Bounds on the spin states of a square-planar d⁵ complex

The cluster has seven orbitals and nine electrons, with model parameters in eV:
- ion A: orbitals xz, yz, xy, z² and x²−y² at ε = −19.6, with x²−y² raised by 1.5; U = 6, J = 0.8
- ligand L: orbitals z² and x²−y² at ε = 0; no interaction
Each atom has Σ εᵢnᵢ + U Σ nᵢ↑nᵢ↓, plus Kanamori's (U − 5J/2)nᵢnⱼ − 2J Sᵢ·Sⱼ + J(c†ᵢ↑c†ᵢ↓cⱼ↓cⱼ↑ + h.c.) for each pair of its orbitals. The hopping −t Σσ (c†ᵢσ cⱼσ + h.c.) has t = 1.5 for A(z²)–L(z²); t = 2.55 for A(x²−y²)–L(x²−y²). Ligand orbitals are named after the d orbitals whose symmetry they share.

E(S) is this finite model's lowest energy with total spin S, measured from −60.5 eV, the rounded minimum without hopping. Which spin is lowest, and how much of the Hilbert space does a proof need?

Bounds are rounded outwards (lower ones down, upper ones up, after a tiny safety margin that can shift even round values). Unless stated otherwise, differences and percentages come from the printed numbers, and those marked ≤ are rounded up.

Write n(s) for an atom with n electrons and spin s. The atomic multiplets used below are
- A: 5(5/2) at −60.5; 5(3/2) at −57.4; 5(1/2) at −55 and −53.093; 6(2) at −56.5 and −55; 6(1) at −54.311 and −53.3; 6(0) at −52.711 and −51.7; 7(3/2) at −48.9 and −47.4; 7(1/2) at −46.5 and −45
- L: 0 for any filling

Sort the states of spin S into classes by the multiplet on each atom. If a state's parts have lengths xₖ, then ⟨H⟩ ≥ Σ fₖxₖ² − 2Σ τₖₗxₖxₗ, where fₖ is class k's atomic energy and τₖₗ, for l < k, is the norm of the hopping between two classes. So this comparison matrix's lowest eigenvalue bounds E(S) from below. H also conserves the parity of the electron count in each of {A(z²), L(z²)}, {A(x²−y²), L(x²−y²)}, A(xz), A(yz) and A(xy), so each parity sector can have its own matrix, and E(S) is at least the least of their bounds. Numerically a lowest state lies in (even, even, even, even, odd) for S = 1/2, (odd, even, even, odd, odd) for S = 3/2 and (odd, odd, odd, odd, odd) for S = 5/2. There the matrix has 25 classes for S = 1/2, 12 classes for S = 3/2 and four classes for S = 5/2, of which the table lists the main ones.

class | A L | f | τ to earlier rows, S = 1/2 | τ to earlier rows, S = 3/2 | τ to earlier rows, S = 5/2 | x² at the bound, S = 5/2 | true weight
1 | 5(5/2) 4(0) | 0 | no such state | no such state | – | 0.793 | 0.793
2 | 5(3/2) 4(0) | 3.1 | no such state | – | no such state | – | –
3 | 6(2) 3(1/2) | 4 | no such state | 2.77 to 2 | 1.50 to 1 | 0.081 | 0.081
4 | 5(1/2) 4(0) | 5.5 | – | no such state | no such state | – | –
5 | 6(2) 3(1/2) | 5.5 | no such state | no such state | 2.55 to 1 | 0.119 | 0.119
6 | 6(1) 3(1/2) | 6.189 | 1.47 to 4 | 1.47 to 2 | no such state | – | –
7 | 6(1) 3(1/2) | 7.2 | 3.03 to 4 | 2.14 to 2 | no such state | – | –
8 | 5(1/2) 4(0) | 7.407 | 1.10 to 6 | no such state | no such state | – | –
9 | 6(0) 3(1/2) | 7.789 | 0.849 to 4, 0.633 to 8 | no such state | no such state | – | –
10 | 6(0) 3(1/2) | 8.8 | 1.75 to 4 | no such state | no such state | – | –
11 | 7(3/2) 2(1) | 11.6 | 2.84 to 6, 1.41 to 7 | 0.919 to 3, 2.24 to 6, 1.19 to 7 | no such state | – | –
12 | 7(3/2) 2(0) | 13.1 | no such state | 2.85 to 3, 0.281 to 6, 2.21 to 7 | no such state | – | –
13 | 7(1/2) 2(0) | 14 | 1.74 to 6, 0.866 to 7, 1.74 to 9, 0.866 to 10 | no such state | no such state | – | –
14 | 7(1/2) 2(0) | 15.5 | 0.281 to 6, 3.12 to 7, 0.162 to 9, 1.80 to 10 | no such state | no such state | – | –
the rest | … | … | … | … | … | 0.007 | 0.007

With their entries unrounded, the whole matrices' lowest eigenvalues are at least 0.8397, −0.7092 and −1.4649. Next, keep all states below a cut in f. Alone they give an upper bound. Keeping their coupling to the rest, whose own block is replaced by floors from its comparison matrix, gives a lower bound. For S = 5/2 the cuts keep 1, 11, 11 and 21 of 21 states. The last row is a verified diagonalization, and the others took 1.2 s in all.

method | E(1/2) | E(3/2) | E(5/2)
classes by charge alone | ≥ 0.324 | ≥ −1.182 | ≥ −1.727
classes by multiplet | ≥ −1.232 | ≥ −2.317 | ≥ −1.480
classes by multiplet and parity | ≥ 0.839 | ≥ −0.710 | ≥ −1.465
cut at 1 eV | ≥ 0.839 | ≥ −0.710 | [−1.465, 0.001]
cut at 6 eV | [0.839, 5.501] | [−0.710, 0.728] | [−1.465, −1.366]
cut at 10 eV | [0.839, 2.320] | [−0.691, 0.078] | [−1.465, −1.366]
cut at 16 eV | [1.273, 1.427] | [−0.532, −0.508] | [−1.465, −1.464]
all states | [1.3254, 1.3255] | [−0.5317, −0.5316] | [−1.4649, −1.4648]

For S = 5/2 the multiplet bound in the sector shown is tight to 10⁻⁶ eV before rounding. Finer classes needn't help: for S = 1/2 and 3/2, splitting the charge classes by multiplet lowers the bound. The ground state is a sextet, and the quartet is 933.1 to 933.3 meV higher. Given its upper bound, the rows down to classes by charge alone already exclude the other spins shown.

With every hopping scaled, the bound by multiplet and parity and a numerical eigenvector give these brackets.

factor | E(1/2) | E(3/2) | E(5/2) | width/|E(5/2)|
0.25 | [4.971, 5.005] | [2.6181, 2.6216] | [−0.10749, −0.10748] | ≤0.01%
0.5 | [3.862, 3.984] | [1.691, 1.721] | [−0.41334, −0.41333] | ≤0.01%
1.5 | [−2.868, −1.772] | [−3.550, −3.121] | [−2.87546, −2.87545] | ≤0.01%
2 | [−6.921, −5.125] | [−6.639, −5.909] | [−4.48352, −4.48351] | ≤0.01%